Three lower bounds compared for a linear rotor in an axial field

(a) A linear rotor has H = L² + V with V = 9 cos θ − (1/2) cos²θ − 9 cos³θ, in units of its rotational constant. E₀ is its lowest energy with L_z = 1. Bound E₀ by a solvable potential, by a factorization and by Temple's inequality.
(b) As in (a), with V = 9 cos θ − cos²θ − 9 cos³θ.

Bounds are rounded outwards (lower ones down, upper ones up), and energy variances are rounded up. Gaps, percentages and ratios of misses come from the rounded numbers as printed.

(a) Writing ψ = f(θ) sin θ e^(iϕ) turns H into −∇² + V on f, where ∇²f = f″ + 3f′ cot θ, with weight sin³θ, and V gains the constant 2. With c = cos θ ∈ [−1, 1] and the constant 2 included, V = −9c³ − c²/2 + 9c + 2.

Without V, level n is n(n + 3). Since
  V + 5/3 = −9c³ − c²/2 + 9c + 11/3 = (c + 3/5)²(1171/115 − 9c) + (27/230)(c + 4/45)² ≥ 0
min–max gives E₀ ≥ −5/3.

For real W(θ), integrating ‖f′ + Wf‖² by parts gives H = A†A + U, with A = d/dθ + W and U = V + div W − W², where div W = W′ + 3W cot θ. As A†A ≥ 0, E₀ ≥ inf U, and a number lies under U if the difference can be written with no negative term. With W = (kc² + bc + a) sin θ, U = k²c⁶ + 2bkc⁵ + (2ak + b² − k²)c⁴ + (2ab − 2bk + 6k − 9)c³ + (a² − 2ak − b² + 5b − 1/2)c² + (−2ab + 4a − 2k + 9)c − a² − b + 2, and inf U is largest near a = −1.19, b = −0.217 and k = 1.19. For W = (6c²/5 − c/5 − 6/5) sin θ,
  div W = 36c³/5 − c² − 36c/5 + 1/5 and W² = −36c⁶/25 + 12c⁵/25 + 107c⁴/25 − 24c³/25 − 107c²/25 + 12c/25 + 36/25
  U = 36c⁶/25 − 12c⁵/25 − 107c⁴/25 − 21c³/25 + 139c²/50 + 33c/25 + 19/25
  U − 7/12 = (c + 1/4)²[(1 − c)[(c + 11/12)²(12/5 − 36c/25) + (17c/50 + 59/150)] + 73/1600] + (71c/3200 + 1781/76800) ≥ 0
so E₀ ≥ 7/12 > 0.583.

Let E₁ be the next level in this sector. Without V, level n is n(n + 3). Since
  V + 5/3 = −9c³ − c²/2 + 9c + 11/3 = (c + 3/5)²(1171/115 − 9c) + (27/230)(c + 4/45)² ≥ 0
min–max gives E₁ ≥ 4 − 5/3 = 7/3. If E₁ ≥ ρ, then (H − E₀)(H − ρ) ≥ 0, so a state of mean energy η < ρ and variance σ² gives Temple's bounds η − σ²/(ρ − η) ≤ E₀ ≤ η.

For f = 1 − 3c/2 + c²/2, (H − 1)f = −9c⁵/2 + 53c⁴/4 − 15c³/4 − 17c²/2 + 3c/2. Averaging over the normalized measure, ⟨cⁿ⁺²⟩/⟨cⁿ⟩ = (n + 1)/(n + 5) and odd moments vanish, so ⟨c²⟩ = 1/5, ⟨c⁴⟩ = 3/35, ⟨c⁶⟩ = 1/21, ⟨c⁸⟩ = 1/33 and ⟨c¹⁰⟩ = 3/143. Then
  ‖f‖² = ⟨c⁴/4 − 3c³/2 + 13c²/4 − 3c + 1⟩ = 3/140 + 13/20 + 1 = 117/70
  (f, (H − 1)f) = ⟨−9c⁷/4 + 107c⁶/8 − 105c⁵/4 + 117c⁴/8 + 39c³/4 − 43c²/4 + 3c/2⟩ = 107/168 + 351/280 − 43/20 = −109/420
  ‖(H − 1)f‖² = ⟨81c¹⁰/4 − 477c⁹/4 + 3349c⁸/16 − 183c⁷/8 − 3595c⁶/16 + 207c⁵/2 + 61c⁴ − 51c³/2 + 9c²/4⟩ = 243/572 + 3349/528 − 3595/336 + 183/35 + 9/20 = 545/312
so η = 1 + (−109/420)/(117/70) = 593/702 and σ² = (545/312)/(117/70) − (109/702)² < 1.03. Thus E₀ ≥ 593/702 − 1.03/(7/3 − 593/702) > 0.152.

So 0.583 ≤ E₀ ≤ 0.845, a gap of 6.0% of the height above the bottom of the well (4.39). Numerically (uncertified) E₀ ≈ 0.7511. On the same scale the lower bounds −1.667, 0.583 and 0.152 miss it by 55%, 3.8% and 14%, and the upper by 2.1%. Here the factorization comes 0.5991/0.1681 ≈ 3.6 times closer than Temple's inequality.

(b) With c = cos θ ∈ [−1, 1] and the constant 2 included, V = −9c³ − c² + 9c + 2.

Without V, level n is n(n + 3). Since
  V + 15/8 = −9c³ − c² + 9c + 31/8 = (c + 5/8)²(9151/928 − 9c) + (361/928)(c + 37/152)² ≥ 0
min–max gives E₀ ≥ −15/8.

With W = (bc² + a) sin θ, U = b²c⁶ + (2ab − b²)c⁴ + (6b − 9)c³ + (a² − 2ab − 1)c² + (4a − 2b + 9)c + 2 − a², and inf U is largest near a = −1.14 and b = 1.29. For W = (5c²/4 − 9/8) sin θ,
  div W = 15c³/2 − 7c and W² = −25c⁶/16 + 35c⁴/8 − 261c²/64 + 81/64
  U = 25c⁶/16 − 35c⁴/8 − 3c³/2 + 197c²/64 + 2c + 47/64
  U − 3/8 = (c + 1/3)²[(25/16)(c² − c/3 − 1)² + (c + 1)(113/108 − 65c/72) + 557/5184] + (149c/2592 + 1343/23328) ≥ 0
so E₀ ≥ 3/8 > 0.37.

Without V, level n is n(n + 3). Since
  V + 15/8 = −9c³ − c² + 9c + 31/8 = (c + 5/8)²(9151/928 − 9c) + (361/928)(c + 37/152)² ≥ 0
min–max gives E₁ ≥ 4 − 15/8 = 17/8.

For f = 1 − c + c²/2, (H − 1)f = −9c⁵/2 + 17c⁴/2 − 7c³/2 − 9c²/2 + 4c. Averaging over the normalized measure, ⟨cⁿ⁺²⟩/⟨cⁿ⟩ = (n + 1)/(n + 5) and odd moments vanish, so ⟨c²⟩ = 1/5, ⟨c⁴⟩ = 3/35, ⟨c⁶⟩ = 1/21, ⟨c⁸⟩ = 1/33 and ⟨c¹⁰⟩ = 3/143. Then
  ‖f‖² = ⟨c⁴/4 − c³ + 2c² − 2c + 1⟩ = 3/140 + 2/5 + 1 = 199/140
  (f, (H − 1)f) = ⟨−9c⁷/4 + 35c⁶/4 − 59c⁵/4 + 39c⁴/4 + 3c³ − 17c²/2 + 4c⟩ = 5/12 + 117/140 − 17/10 = −47/105
  ‖(H − 1)f‖² = ⟨81c¹⁰/4 − 153c⁹/2 + 415c⁸/4 − 19c⁷ − 401c⁶/4 + 199c⁵/2 − 31c⁴/4 − 36c³ + 16c²⟩ = 243/572 + 415/132 − 401/84 − 93/140 + 16/5 = 1332/1001
so η = 1 + (−47/105)/(199/140) = 409/597 and σ² = (1332/1001)/(199/140) − (188/597)² < 0.837. Thus E₀ ≥ 409/597 − 0.837/(17/8 − 409/597) > 0.10.

So 0.37 ≤ E₀ ≤ 0.69, a gap of 7.2% of the height above the bottom of the well (4.44). Numerically (uncertified) E₀ ≈ 0.620. On the same scale the lower bounds −1.88, 0.37 and 0.10 miss it by 56%, 5.6% and 12%, and the upper by 1.6%. Here the factorization comes 0.52/0.25 ≈ 2.1 times closer than Temple's inequality.